Euler–Rayleigh sums for a confined well in three dimensions

(a) A particle in three dimensions is kept in r < 1, with ∂ψ/∂n = −ψ at r = 1. It has H = p² − λv, with ħ = 1 and v = r². Enclose the coupling λ₁ above which it has a negative level with angular momentum ℓ = 1. Also bound the next such coupling λ₂ with the same symmetry.
(b) As in (a), with ℓ = 3.

Bounds are rounded outwards (lower ones down, upper ones up). Gaps and percentages come from the rounded numbers as printed.

(a) Writing ψ = rYf(r), with Y a spherical harmonic, makes f a radial function in 5 dimensions, with ∇²f = f″ + 4f′/r and weight r⁴. The wall sets f′(1) = −2f(1). The regular solution of −∇²f = λvf is Σ(−λ)ᵏfₖ, with f₀ = 1, and each rⁿ in vfₖ puts rⁿ⁺²/((n + 2)(n + 5)) into fₖ₊₁. With cₖ = fₖ(1) + fₖ′(1)/2, Σ(−λ)ᵏcₖ is entire of order ½ and equals Π(1 − λ/λⱼ). Newton's identities give sₖ = Σλⱼ⁻ᵏ, and sₖ^(−1/k) < λ₁ < sₖ₋₁/sₖ.

Order 1:
  f₁ = r⁴/28
  c₁ = 3/28
  s₁ = c₁ = 3/28
so λ₁ ≥ 9.33.

Order 2:
  f₂ = r⁸/2464
  c₂ = 5/2464
  s₂ = c₁s₁ − 2c₂ = 9/784 − 5/1232 = 4/539
so λ₁ ≥ 11.608 and λ₁ ≤ 14.438.

Order 3:
  f₃ = r¹²/443520
  c₃ = 1/63360
  s₃ = c₁s₂ − c₂s₁ + 3c₃ = 3/3773 − 15/68992 + 1/21120 = 283/452760
so λ₁ ≥ 11.6957 and λ₁ ≤ 11.8728.

Order 4:
  f₄ = r¹⁶/134830080
  c₄ = 1/14981120
  s₄ = c₁s₃ − c₂s₂ + c₃s₁ − 4c₄ = 283/4225760 − 5/332024 + 1/591360 − 1/3745280 = 70657/1324775760
so λ₁ ≥ 11.70164 and λ₁ ≤ 11.71941.

So 11.70164 ≤ λ₁ ≤ 11.71941, a gap of 0.15% of λ₁ itself. Numerically (uncertified) λ₁ ≈ 11.702182. On the same scale the lower bounds 9.33000, 11.60800, 11.69570 and 11.70164 miss it by 20%, 0.80%, 0.055% and 0.0046%, and the upper bounds 14.43800, 11.87280 and 11.71941 by 23%, 1.5% and 0.15%.

Removing the first term from s₂, which works best, gives λ₂ ≥ (4/539 − 1/11.71941²)^(−1/2) ≥ 84.4, against about 100.9 (uncertified).

(b) Writing ψ = r³Yf(r), with Y a spherical harmonic, makes f a radial function in 9 dimensions, with ∇²f = f″ + 8f′/r and weight r⁸. The wall sets f′(1) = −4f(1). The regular solution of −∇²f = λvf is Σ(−λ)ᵏfₖ, with f₀ = 1, and each rⁿ in vfₖ puts rⁿ⁺²/((n + 2)(n + 9)) into fₖ₊₁. With cₖ = fₖ(1) + fₖ′(1)/4, Σ(−λ)ᵏcₖ is entire of order ½ and equals Π(1 − λ/λⱼ).

Order 1:
  f₁ = r⁴/44
  c₁ = 1/22
  s₁ = c₁ = 1/22
so λ₁ ≥ 22.

Order 2:
  f₂ = r⁸/5280
  c₂ = 1/1760
  s₂ = c₁s₁ − 2c₂ = 1/484 − 1/880 = 9/9680
so λ₁ ≥ 32.79 and λ₁ ≤ 48.89.

Order 3:
  f₃ = r¹²/1203840
  c₃ = 1/300960
  s₃ = c₁s₂ − c₂s₁ + 3c₃ = 9/212960 − 1/38720 + 1/100320 = 641/24277440
so λ₁ ≥ 33.58 and λ₁ ≤ 35.22.

So 33.58 ≤ λ₁ ≤ 35.22, a gap of 4.9% of λ₁ itself. Numerically (uncertified) λ₁ ≈ 33.689. On the same scale the lower bounds 22.00, 32.79 and 33.58 miss it by 35%, 2.7% and 0.32%, and the upper bounds 48.89 and 35.22 by 45% and 4.5%.

Removing the first term from s₂, which works best, gives λ₂ ≥ (9/9680 − 1/35.22²)^(−1/2) ≥ 89.9, against about 164.5 (uncertified).